Two-orbital bosons with pair exchange on the two-leg ladder at filling 1

Each site of the infinite two-leg ladder holds any number of bosons a and b, with n = n_a + n_b. A site has 2 leg bonds and 1 rung bond.
H = −Σ_leg K_ij − Σ_rung K_ij + Σ u_i, with K_ij = a_i†a_j + b_i†b_j + h.c. and u = (9/2)n(n − 1) − (3/2)(a†² + b†²)(a² + b²).
Bound e, the lowest energy per site at mean density ⟨n⟩ = 1.

Bounds and percentage ranges are rounded outwards (lower ends down, upper ends up). Gaps and other percentages come from the printed numbers.

Anderson's bound writes H as a sum of overlapping cluster Hamiltonians h, each at least its lowest level. Single bonds need no chemical potential here. Each h conserves N = Σ n, so small N can be diagonalized (levels at or near the minimum are rounded down, to certified floors). For the tail of large N, h is bounded by a sum of one-site floors, since ±K_ij ≤ n_i + n_j, and (a†² + b†²)(a² + b²) ≤ n² gives u ≥ −(9/2)n + 3n².
A leg bond has h = −K₁₂ + (1/3)(u₁ + u₂). On |b, b⟩, |a, b⟩, |a, a⟩, |b², 0⟩, |ab, 0⟩, |a², 0⟩ (symmetrized) it is [0, 0, 0, −2, 0, 0; 0, 0, 0, 0, −2, 0; 0, 0, 0, 0, 0, −2; −2, 0, 0, 2, 0, −1; 0, −2, 0, 0, 3, 0; 0, 0, −2, −1, 0, 2]. For N = 0…4 the lowest levels are 0, −1, −1.5616, −1.034, −0.021. For whole n the floor is n² − 2.5n ≥ 2n − 5 on each end, so h ≥ 2N − 10, which is at least 0 from N = 5 on.
A rung bond has the same h as a leg bond.
So e ≥ −1.5616 + 1/2 × (−1.5616) ≥ −2.343.

For the star of bonds around a site, let h be 0.58u − 0.12n at the centre, plus the mean of 0.28u + 0.26n − K over its 2 leg neighbours, plus 0.14u + 0.13n − 0.5K for its rung neighbour. For N = 0…8 the lowest levels are 0, −0.87, −1.37, −1.503, −1.5146, −1.251, −0.857, −0.127, 0.741. For whole n the floor is 1.74n² − 4.23n ≥ n − 3.5 on the centre, 0.42n² − n ≥ n − 2.32 on each of 2 tips and 0.42n² − n ≥ n − 2.32 on one tip, so h ≥ N − 10.46, which is at least −1.46 from N = 9 on. The stars add up to H with u replaced by u + 0.27n, so e ≥ −0.27 − 1.5146 ≥ −1.785.

Trial states bound e from above. The best Gutzwiller product of one-site states that was found has probabilities P(0), P(1), … ≈ 0.220, 0.574, 0.193, 0.013, <0.001, … with a condensate amplitude of 0.88. From its unrounded amplitudes, on-site energy 1 and hopping −2.348 give e ≤ −1.348. Products of clusters of 2 sites, holding all the rung bonds, give −1.387. Matrix-product states of bond dimension 2, 4 and 8 give −1.435, −1.489 and −1.518.

In the table, a cluster's bonds first have equal weights within a class, each with its share of its ends. Then each u, n and bond gets its own weight. The chemical potential is optimized for every entry. Sectors up to the listed N (lower for a row's smaller clusters) are certified one by one, on symmetric states, which hold the lowest level by Perron–Frobenius. Gaps from the reweighted bounds to −1.518 are relative to T = 2.43, the size of the hopping energy in the matrix-product state.
clusters | sites | N ≤ | states in the largest sector | e ≥ (equal) | e ≥ (reweighted) | gap | seconds
bonds | 2, 2 | 18 | 670 | −2.343 | −2.343 | 34% | 0.9
pairs of adjacent bonds of one class + rung bonds | 3, 2 | 8 | 671 | −2.046 | −2.025 | 21% | 0.4
stars | 4 | 10 | 10256 | −1.791 | −1.785 | 11% | 2
4-rings | 4 | 10 | 4904 | −1.854 | −1.854 | 14% | 0.6

Once averaged over the lattice's symmetries, a state has the same ⟨n⟩, ⟨u⟩ and ⟨K⟩ throughout each class, and reweighting exploits that. The optimum of the equally weighted stars has these uncertified averages:
part | averages | its best share of the class's u or K
α: 1 site of degree 3 | ⟨n⟩ = 1.00, ⟨u⟩ = 0.89 | 0.59
β: 2 sites of degree 1 | ⟨n⟩ = 1.00, ⟨u⟩ = 0.76 | 0.27
γ: 1 site of degree 1 | ⟨n⟩ = 1.00, ⟨u⟩ = 0.76 | 0.14
2 leg bonds α–β | ⟨K⟩ = 1.74 | 1.00
1 rung bond α–γ | ⟨K⟩ = 1.74 | 1.00
After reweighting, ⟨u⟩ = 0.83 on sites, ⟨K⟩ = 1.74 on leg bonds and ⟨K⟩ = 1.74 on rung bonds. Leaving the weights of n or of u unoptimized gives −1.785 or −1.791. With all weights free, also making equivalent sites agree on every P(n) up to n = 4 gives −1.784. At the reweighted optimum (−1.785) the 4-site cluster has N = 4, and P(n) ≈ 0.209, 0.590, 0.193, 0.008, <0.001, … on a site of degree 3, against 0.212, 0.586, 0.192, 0.010, <0.001, … in the matrix-product state. Thus −1.784 ≤ e ≤ −1.518, and the Gutzwiller bound is too high by 6.9% to 18% of T.

With the hopping scaled by s, using reweighted stars:
s | e ≥ | Gutzwiller e ≤
1/4 | −0.141 | −0.003
1/2 | −0.574 | −0.304
3/4 | −1.150 | −0.787
5/4 | −2.451 | −1.954
3/2 | −3.137 | −2.592
2 | −4.544 | −3.925
As e is concave in s, the true hopping energy at s = 1 is at least (−4.544 + 1.518)/1 = −3.026 and at most (−1.518 + 0.574)/0.5 = −1.888.